Anticommutation bounds for the Kitaev–Heisenberg model on a 10-site fragment of the square lattice

With Pauli matrices X, Y, Z on 10 sites, H is the sum of
−5XᵢXⱼ − YᵢYⱼ − ZᵢZⱼ on i–j = 3–5, 6–7, 8–10
−XᵢXⱼ − 5YᵢYⱼ − ZᵢZⱼ on i–j = 1–2, 3–4, 7–8, 9–10
−XᵢXⱼ − YᵢYⱼ − 5ZᵢZⱼ on i–j = 1–3, 2–4, 5–6, 7–9
Bound its lowest eigenvalue E₀.

Bounds, including those on the stars' eigenvalues, are rounded outwards (lower ones down, upper ones up). Percentages come from the printed bounds.

The 33 terms alone give E₀ ≥ −11×5 − 22×1 = −77. If strings P anticommute in pairs, (Σ cP)² = Σ c². Split H into such groups, and add up their minima:
  −5X₃X₅ − 5Y₃Y₄ − 5Z₁Z₃ ≥ −√75
  −Y₃Y₅ − 5Z₅Z₆ ≥ −√26
  −Z₃Z₅ − X₃X₄ − Y₁Y₃ ≥ −√3
  −5X₆X₇ − 5Y₇Y₈ − 5Z₇Z₉ ≥ −√75
  −Y₆Y₇ − Z₇Z₈ − X₇X₉ ≥ −√3
  −Z₆Z₇ − X₇X₈ − Y₇Y₉ ≥ −√3
  −5X₈X₁₀ − 5Y₉Y₁₀ ≥ −√50
  −Y₈Y₁₀ − Z₉Z₁₀ ≥ −√2
  −Z₈Z₁₀ − X₉X₁₀ ≥ −√2
  −X₁X₂ − Y₂Y₄ ≥ −√2
  −5Y₁Y₂ − 5Z₂Z₄ ≥ −√50
  −Z₁Z₂ − X₂X₄ ≥ −√2
  −Z₃Z₄ − X₁X₃ ≥ −√2
  −X₅X₆ ≥ −1
  −Y₅Y₆ ≥ −1
So E₀ ≥ −2×√75 − √26 − 3×√3 − 2×√50 − 5×√2 − 2×1 ≥ −50.829.

Halving some terms between two groups does better:
  −2.5X₃X₅ − 5Y₃Y₄ − 5Z₁Z₃ ≥ −7.5
  −2.5X₃X₅ − 5Z₅Z₆ ≥ −√31.25
  −Y₃Y₅ − Z₃Z₄ − X₁X₃ ≥ −√3
  −0.5Z₃Z₅ − X₃X₄ − Y₁Y₃ ≥ −1.5
  −0.5Z₃Z₅ − Y₅Y₆ ≥ −√1.25
  −5X₆X₇ − 5Y₇Y₈ − 5Z₇Z₉ ≥ −√75
  −Y₆Y₇ − Z₇Z₈ − X₇X₉ ≥ −√3
  −0.5Z₆Z₇ − X₇X₈ − Y₇Y₉ ≥ −1.5
  −0.5Z₆Z₇ − X₅X₆ ≥ −√1.25
  −5X₈X₁₀ − 5Y₉Y₁₀ ≥ −√50
  −Y₈Y₁₀ − Z₉Z₁₀ ≥ −√2
  −Z₈Z₁₀ − X₉X₁₀ ≥ −√2
  −X₁X₂ − Y₂Y₄ ≥ −√2
  −5Y₁Y₂ − 5Z₂Z₄ ≥ −√50
  −Z₁Z₂ − X₂X₄ ≥ −√2
So E₀ ≥ −7.5 − √31.25 − 2×√3 − 2×1.5 − 2×√1.25 − √75 − 2×√50 − 4×√2 ≥ −50.250.

Or split H into stars, each with half of each of one site's bonds. Their lowest eigenvalues are at least −3.773 for {1,2,4,5,6,8,9,10} and −4.775 for {3,7}, so E₀ ≥ −39.734.

From above, take a stabilizer state with Z₃Z₅ = Y₈Y₁₀ = Z₁Z₂ = Z₃Z₄ = Y₇Y₈ = Y₉Y₁₀ = Z₁Z₃ = Z₅Z₆ = +1. Then Z₂Z₄ = Z₁Z₂·Z₃Z₄·Z₁Z₃ = +1 and Y₇Y₉ = Y₈Y₁₀·Y₇Y₈·Y₉Y₁₀ = +1. The other 23 terms average 0, as each anticommutes with one of these (X₃X₅ with Z₃Z₄, Y₃Y₅ with Z₃Z₄, X₆X₇ with Y₇Y₈, Y₆Y₇ with Z₅Z₆, Z₆Z₇ with Y₇Y₈, X₈X₁₀ with Y₇Y₈, Z₈Z₁₀ with Y₇Y₈, X₁X₂ with Z₁Z₃, …). So E₀ ≤ −5×5 − 5×1 = −30.

Diagonalization certifies −37.13120 ≤ E₀ ≤ −37.13119. Relative to that upper bound, the groups are 35% off, the stars 7.0% and the stabilizer state 19%. A moment bound minimizes ⟨H⟩ requiring only ⟨O†O⟩ ≥ 0, for O in the span of 1 and:
  the 30 single Paulis (135 moments after symmetry): no gain over −77
  the 33 terms, knowing only which anticommute (Lovász): E₀ ≥ −50.035, 35% off
  the terms, with their true products (426 moments, 0.1 s): E₀ ≥ −38.563, 3.9% off
  + all strings on a site or bond (954 moments, 0.6 s): E₀ ≥ −37.725, 1.6% off
  + products of touching terms (3612 moments, 15 s): E₀ ≥ −37.1320, 0.0022% off

Uncertified means of each type of term:
term | Lovász | last relaxation | a ground state
XX on 3–5, 6–7, 8–10 | 0.544 | 0.455 | 0.454
YY on 3–5, 6–7, 8–10 | 0.544 | 0.318 | 0.318
ZZ on 3–5, 6–7, 8–10 | 0.544 | −0.046 | −0.046
XX on 1–2, 3–4, 7–8, … | 0.667 | −0.217 | −0.216
YY on 1–2, 3–4, 7–8, … | 0.667 | 0.698 | 0.698
ZZ on 1–2, 3–4, 7–8, … | 0.667 | 0.355 | 0.355
XX on 1–3, 2–4, 5–6, … | 0.712 | −0.124 | −0.124
YY on 1–3, 2–4, 5–6, … | 0.712 | 0.346 | 0.347
ZZ on 1–3, 2–4, 5–6, … | 0.712 | 0.704 | 0.704